Weighted Anderson clusters for the spin-(½, ½, 1, ½, ½) Heisenberg chain of bow ties

Each cell n ∈ ℤ has spins aₙ, bₙ, cₙ, dₙ and fₙ of lengths ½, ½, 1, ½ and ½ (ħ = 1), and

H = Σₙ [aₙ·cₙ + bₙ·cₙ + cₙ·dₙ + cₙ·fₙ + aₙ·bₙ + dₙ·fₙ + 2 (dₙ·aₙ₊₁ + fₙ·bₙ₊₁)].

Bound the ground-state energy per cell, e, by sharing each coupling among its copies in a finite cluster, equally and then optimally.

Gaps come from the printed, rounded bounds.

If the translates of K add up to H, then e is at least K's lowest level. All bounds are verified and rounded outwards. On the consecutive sites c₁, d₁, f₁, a₂, b₂, c₂ (written c₁…c₂), equal shares give

K = a₂·c₂ + b₂·c₂ + c₁·d₁ + c₁·f₁ + a₂·b₂ + d₁·f₁ + 2 (d₁·a₂ + f₁·b₂).

The sectors of K begin at −4.578 for total spin 0 (6 multiplets), −4.209 for 1 (13), −3.466 for 2 (11), −0.5 for 3 (5) and 3.5 for 4 (1). The lowest is a root of 16λ⁴ + 96λ³ + 56λ² − 264λ − 199. So e ≥ −4.578.

On b₁…c₂, equal shares give

K = a₂·c₂ + (1/2) (b₁·c₁ + b₂·c₂) + c₁·d₁ + c₁·f₁ + a₂·b₂ + d₁·f₁ + 2 (d₁·a₂ + f₁·b₂).

The sectors of K begin at −4.6163 for total spin ½ (19 multiplets), −4.145 for 3/2 (24), −3.247 for 5/2 (16), −0.423 for 7/2 (6) and 3.5 for 9/2 (1). So e ≥ −4.617.

The lowest multiplet has ⟨b₁·c₁⟩ = −0.92 and ⟨b₂·c₂⟩ = −0.32. To first order, moving part of a positive coupling to a copy with a higher mean raises the level. Optimizing and rounding gives

K = a₂·c₂ + 0.25 b₁·c₁ + 0.75 b₂·c₂ + c₁·d₁ + c₁·f₁ + a₂·b₂ + d₁·f₁ + 2 d₁·a₂ + 2 f₁·b₂.

The sectors of K begin at −4.5113 for total spin ½, −4.080 for 3/2, −3.338 for 5/2, −0.452 for 7/2 and 3.5 for 9/2. So e ≥ −4.512. This cluster's −4.507 in the table below uses the shares before rounding.

Matrix-product states of bond dimension χ give e ≤ −3.537 (χ = 2), −4.204 (χ = 4), −4.271 (χ = 8), −4.289 (χ = 16) and −4.292 (χ = 32 to 48). For 12 of the 27 clusters tried, picked by their results, the table has the lower bound with equal shares, that level's total spin, and the bound with optimized shares. A gap is the distance to −4.292 as a fraction of |e| ≈ 4.292.

cluster | spins | states | equal shares | total spin | gap | optimized | gap | time
c₁…c₂ | 6 | 144 | −4.578 | 0 | 6.7% | −4.578 | 6.7% | 0.02 s
a₁…b₂ | 7 | 192 | −5.252 | 0 | 22% | −4.901 | 14% | 0.04 s
d₁…f₂ | 7 | 192 | −5.252 | 0 | 22% | −4.901 | 14% | 0.04 s
f₁…a₃ | 7 | 192 | −5.138 | 0 | 20% | −5.138 | 20% | 0.02 s
b₁…c₂ | 7 | 288 | −4.617 | ½ | 7.6% | −4.507 | 5.0% | 0.04 s
c₁…d₂ | 7 | 288 | −4.617 | ½ | 7.6% | −4.507 | 5.0% | 0.04 s
a₁…c₂ | 8 | 576 | −4.505 | 1 | 5.0% | −4.423 | 3.1% | 0.05 s
d₁…b₃ | 9 | 768 | −4.421 | 1 | 3.0% | −4.421 | 3.0% | 0.02 s
c₁…b₃ | 10 | 2304 | −4.793 | 0 | 12% | −4.421 | 3.0% | 0.2 s
c₁…c₃ | 11 | 6912 | −4.358 | 1 | 1.5% | −4.341 | 1.1% | 0.5 s
b₁…c₃ | 12 | 13824 | −4.493 | ½ | 4.7% | −4.341 | 1.1% | 2 s
d₁…a₄ | 13 | 18432 | −4.589 | ½ | 6.9% | −4.373 | 1.9% | 1 s

So −4.341 ≤ e ≤ −4.292. The lower bound comes from the row c₁…c₃, whose shares are listed below. The cluster f₁…a₃, which cuts c₁·f₁, d₁·f₁, d₁·a₂ on the left and a₃·c₃, a₃·b₃, f₂·b₃ on the right, leaves an optimized gap of 0.846, which is 3.9 times the 0.215 of b₁…c₂, which cuts a₁·c₁, a₁·b₁, f₀·b₁ on the left and c₂·d₂, c₂·f₂ on the right. On c₁…b₃ optimizing gains 0.372. With the rest kept equal, reweighting cₙ·dₙ, cₙ·fₙ, aₙ·bₙ and dₙ·fₙ alone recovers over 99.9% of the unrounded gain; dₙ·aₙ₊₁ and fₙ·bₙ₊₁ alone, 59% (separate gains need not add up).

On c₁…c₃, the rounded shares below, listed from left to right, prove e ≥ −4.341. At the optimum, some state of the lowest level gives all copies of a term one mean. The means are uncertified.

term | copies' means at equal shares | new shares | common mean at the optimum | trial state
aₙ·cₙ | −0.55, −0.59 | 0.67, 0.33 | −0.549 | −0.526
bₙ·cₙ | −0.55, −0.59 | 0.67, 0.33 | −0.549 | −0.526
cₙ·dₙ | −0.59, −0.55 | 0.33, 0.67 | −0.549 | −0.526
cₙ·fₙ | −0.59, −0.55 | 0.33, 0.67 | −0.549 | −0.526
aₙ·bₙ | 0.07, 0.07 | 0.34, 0.66 | 0.061 | 0.055
dₙ·fₙ | 0.07, 0.07 | 0.66, 0.34 | 0.061 | 0.055
dₙ·aₙ₊₁ | −0.55, −0.55 | 1, 1 | −0.566 | −0.575
fₙ·bₙ₊₁ | −0.55, −0.55 | 1, 1 | −0.566 | −0.575

With coupling J on dₙ·aₙ₊₁ and fₙ·bₙ₊₁, the cluster b₁…c₂ has these rounded best shares. The upper bounds use χ ≤ 16.

J | equal-share bound | shares of bₙ·cₙ | e ≥ | e ≤
0.5 | −3.253 | 0.52, 0.48 | −3.252 | −2.810
1 | −3.593 | 0.4, 0.6 | −3.573 | −3.237
3 | −5.846 | 0.1, 0.9 | −5.669 | −5.503
4 | −7.174 | 0, 1 | −6.965 | −6.811